How much do the electrons of No³⁹⁺ repel?

The nobelium ion No³⁹⁺ has 63 electrons and a fixed nucleus, with H = Σᵢ(−½∇ᵢ² − 102/rᵢ) + W (continuum, nonrelativistic, atomic units), where W sums 1/rᵢⱼ over 1953 pairs. Bound ⟨W⟩ and ⟨Σ1/rᵢ⟩ in an exact ground state, of energy E.

Bounds are rounded outwards (lower ones down, upper ones up). The gap and percentages come from the printed numbers.

The Hartree–Fock determinant [Kr] 4d¹⁰ 4f¹⁴ 5s² 5p ²P° gives E ≤ −32035. So for any number t, a lower bound L on H + tW gives, in the ground state, t⟨W⟩ ≥ L − E ≥ L + 32035. Smearing the 63 electrons to Gaussians of width s lowers their repulsion, and their difference from a screening charge (charges q shaped like exp(−r²/a²)) has a positive Coulomb energy. Dropping that square gives Onsager's inequality W ≥ Σᵢu(rᵢ) − D, with u(r) = maxₛ[Σq erf(r/√(a² + s²))/r − 1/(√(2π)s)] and D = ΣΣqq′/√(π(a² + a′²)). That leaves independent electrons, whose lowest levels we add up. At t = 0, (q, a) = (1.9, 0.015), (6.5, 0.043), (17.1, 0.11), (37, 0.27) gives D ≤ 9004.10 (the unrounded sum of self-energies near 96.0, 392, 1060, 2023 and cross terms near 306, 330, 293, 1062, 993, 2449). At a few radii, with one term for each Gaussian and the smeared electron's self-energy last, adding the terms as rounded:

r | best s | u(r) | screened charge 102 − ru
0.01 | 0.010 | 108 + 163 + 174 + 154 − 40 = 559 | 96.4
0.02 | 0.013 | 80 + 153 + 172 + 154 − 31 = 528 | 91.4
0.05 | 0.022 | 37.7 + 111.4 + 161.3 + 152.4 − 18.1 = 444.7 | 79.8
0.1 | 0.035 | 19.0 + 64.3 + 133.3 + 146.7 − 11.4 = 351.9 | 66.8
0.2 | 0.059 | 9.5 + 32.5 + 83.5 + 128.4 − 6.8 = 247.1 | 52.6
0.5 | 0.15 | 3.80 + 13.00 + 34.20 + 72.37 − 2.66 = 120.71 | 41.6
1 | 0.40 | 1.90 + 6.50 + 17.09 + 36.87 − 1.00 = 61.36 | 40.6

Lower bounds on the filled levels of −½∇² − 102/r + u are 1s² −4657.47, 2s² −872.31, 2p⁶ −850.46, 3s² −265.63, 3p⁶ −254.36, 3d¹⁰ −232.89, 4s² −105.61, 4p⁶ −100.11, 4d¹⁰ −89.67, 4f¹⁴ −75.08, 5s² −55.37, 5p −52.79, so E ≥ −23471.87 − 9004.10 ≥ −32476. That gap, 441 or 1.4% of the upper bound's size, gets divided by t, so t can't be small, while a large t distorts the atom.

The ground state's kinetic energy is |E| (virial theorem), so rescaling it gives the sharper 2|E| − t⟨W⟩ ≤ 2√(|E||L|). As |E| − √(|E||L|) grows with |E| here, 32035 may stand for |E|. The table shows both versions.

t | L | ⟨W⟩, plain | ⟨W⟩, rescaled
−1 | −42241 | ≤ 10206 | ≤ 9502
−0.95 | −41690 | ≤ 10164 | ≤ 9495
−0.7 | −39031 | ≤ 9995 | ≤ 9502
−0.5 | −37022 | ≤ 9974 | ≤ 9614
−0.3 | −35121 | ≤ 10287 | ≤ 10051
−0.2 | −34211 | ≤ 10880 | ≤ 10702
−0.1 | −33329 | ≤ 12940 | ≤ 12812
0.1 | −31653 | ≥ 3820 | ≥ 3831
0.2 | −30859 | ≥ 5880 | ≥ 5934
0.3 | −30096 | ≥ 6463 | ≥ 6564
0.5 | −28673 | ≥ 6724 | ≥ 6910
0.7 | −27424 | ≥ 6587 | ≥ 6842
1 | −25927 | ≥ 6108 | ≥ 6430

At t = −0.95, with u and D multiplied by 0.05, (q, a) = (2, 0.015), (8.2, 0.045), (20, 0.11), (32.6, 0.2) gives 0.05D ≤ 584.42 (the unrounded sum of self-energies near 5.32, 29.8, 72.5, 106 and cross terms near 19.5, 20.3, 18.3, 77.9, 73.6, 161) and, per electron, the lower bounds 1s² −5169.94, 2s² −1275.03, 2p⁶ −1273.71, 3s² −559.42, 3p⁶ −558.64, 3d¹⁰ −557.18, 4s² −312.02, 4p⁶ −311.56, 4d¹⁰ −310.71, 4f¹⁴ −309.57, 5s² −198.75, 5p −198.48, so H + tW ≥ −41105.14 − 584.42 ≥ −41690. Hence ⟨W⟩ ≤ 2(32035 − √(32035 × 41690))/(−0.95) ≤ 9495.

At t = 0.5, with u and D multiplied by 1.5, (q, a) = (2.8, 0.018), (10, 0.06), (19.7, 0.16), (29.4, 0.43) gives 1.5D ≤ 10806.62 (the unrounded sum of self-energies near 261, 997, 1451, 1203 and cross terms near 757, 580, 324, 1951, 1146, 2137) and, per electron, the lower bounds 1s² −4471.01, 2s² −733.88, 2p⁶ −703.76, 3s² −170.68, 3p⁶ −156.52, 3d¹⁰ −129.40, 4s² −39.36, 4p⁶ −33.49, 4d¹⁰ −22.68, 5s² −10.49, 4f¹⁴ −8.79, 5p −8.76, so H + tW ≥ −17866.08 − 10806.62 ≥ −28673. Hence ⟨W⟩ ≥ 2(32035 − √(32035 × 28673))/0.5 ≥ 6910.

So 6910 ≤ ⟨W⟩ ≤ 9495, around the determinant's 8706. The width is 30% of that value and 5.9 times the energy gap, and rescaling removed 20% of the plain interval. The virial theorem also gives 102⟨Σ1/rᵢ⟩ = ⟨W⟩ + 2|E|, so ⟨Σ1/rᵢ⟩ is between (6910 + 64070)/102 ≥ 695 and (9495 + 64952)/102 ≤ 730. The determinant has 2 × 101.4 + 2 × 24.2 + 6 × 24.2 + 2 × 9.6 + 6 × 9.6 + 10 × 9.6 + 2 × 4.5 + 6 × 4.5 + 10 × 4.3 + 14 × 4.1 + 2 × 2.4 + 1 × 2.4 ≈ 713, subshell by subshell. The ratio of repulsion to nuclear attraction, ⟨W⟩/(⟨W⟩ + 2|E|), lies between 0.096 and 0.130.